Two electrons in an elliptic quantum dot

Two electrons in a trap with frequencies 1 and 1.2 have the relative Hamiltonian H = p² + ¼[x² + 1.44y²] + λ/r on ℝ², in oscillator units, with λ = 14. E₁ ≤ E₂ ≤ … are its singlet levels that are odd in x and odd in y.

Bounds, including ρ, are rounded outwards (lower ones down, upper ones up). Gaps come from the printed numbers.

At λ = 0, the levels (i + ½) + 1.2(j + ½), with i odd and j odd, begin with 3.3 at (1, 1), 5.3 at (3, 1), 5.7 at (1, 3), 7.3 at (5, 1), 7.7 at (3, 3), 8.1 at (1, 5), 9.3 at (7, 1), 9.7 at (5, 3), 10.1 at (3, 5), 10.5 at (1, 7) and 11.3 at (9, 1). The tangent 14/r ≥ 21/3.26 − 7r²/3.26³ takes 0.808175 off each squared trap frequency, leaving modes 0.43798 and 0.79487. So E₁ ≥ 8.290 from 6.44172 + 1.5 × 0.43798 + 1.5 × 0.79487 and E₂ ≥ 9.166 from 6.44172 + 3.5 × 0.43798 + 1.5 × 0.79487.

Trial functions are rᵏ sin lθ exp(−0.275r²), with θ the angle from the x axis and |l| ≤ k ≤ D. H sends rᵏ to (l² − k²)rᵏ⁻² + λrᵏ⁻¹ + (1.1k + 1.1)rᵏ + (0.0575 − 0.11 cos²θ)rᵏ⁺², and between l = 2, 4 and 6, cos²θ has diagonal 1/2, 1/2, 1/2 and couplings 1/4 and 1/4.

Levels rise with λ, and if Eₙ₊₁ ≥ ρ, a state with mean η < ρ and variance σ² proves Eₙ ≥ η − σ²/(ρ − η). So start from E₁₁ ≥ 11.3, and raise λ while the Ritz value of E₁₀ (D = 28) stays under that.
λ | Ritz values just below η | η − σ²/(ρ − η) | from here on
2.25 | 8.91, 10.00, 10.38, 10.79 | 11.2472 − (1.7×10⁻²²)/(11.3 − 11.2472) | E₁₀ ≥ 11.247
3.5 | 8.87, 9.36, 10.37, 10.74 | 11.1631 − (1.1×10⁻²¹)/(11.247 − 11.1631) | E₉ ≥ 11.163
4.75 | 8.85, 9.27, 9.81, 10.72 | 11.1048 − (5.4×10⁻²¹)/(11.163 − 11.1048) | E₈ ≥ 11.104
6 | 8.05, 9.23, 9.66, 10.25 | 11.0709 − (1.4×10⁻²⁰)/(11.104 − 11.0709) | E₇ ≥ 11.07
8.25 | 8.20, 8.86, 9.88, 10.36 | 11.01102 − (8.53×10⁻²⁴)/(11.07 − 11.01102) | E₆ ≥ 11.011
10.25 | 7.49, 8.83, 9.55, 10.45 | 10.9675 − (1.1×10⁻²³)/(11.011 − 10.9675) | E₅ ≥ 10.967
12 | 8.09, 9.37, 10.13 | 10.9302 − (2.6×10⁻²²)/(10.967 − 10.9302) | E₄ ≥ 10.93
14 | 8.75, 9.97 | 10.7712 − (1.8×10⁻²⁴)/(10.93 − 10.7712) | E₃ ≥ 10.771

At λ = 14, take ρ = 10.771. On the lowest two Ritz vectors, each negative eigenvalue μ of H − ρ against (H − ρ)² gives one of Lehmann's lower bounds ρ + 1/μ, from E₂ down. E₁'s gap is relative to its Coulomb shift 5.45.
D | functions | E₂ | E₁ | σ² for E₁ | gap | time
4 | 4 | [8.75, 10.59] | [1.46, 8.81] | 0.28 | 135% | 6 ms
6 | 9 | [9.83, 10.01] | [8.7470, 8.7518] | 0.0083 | 0.088% | 8 ms
8 | 16 | [9.9646, 9.9711] | [8.750242, 8.750307] | 0.00013 | 0.0012% | 10 ms
12 | 36 | [9.9701264, 9.9701278] | [8.750288816, 8.750288822] | 1.0×10⁻⁸ | 1.1×10⁻⁷% | 20 ms
For E₁ alone, ρ = 9.166 would have served too. E₁'s trial state has weights 0.9345, 0.0642, 0.0013 in l = 2, 4, 6, and under 0.0001 in each other l.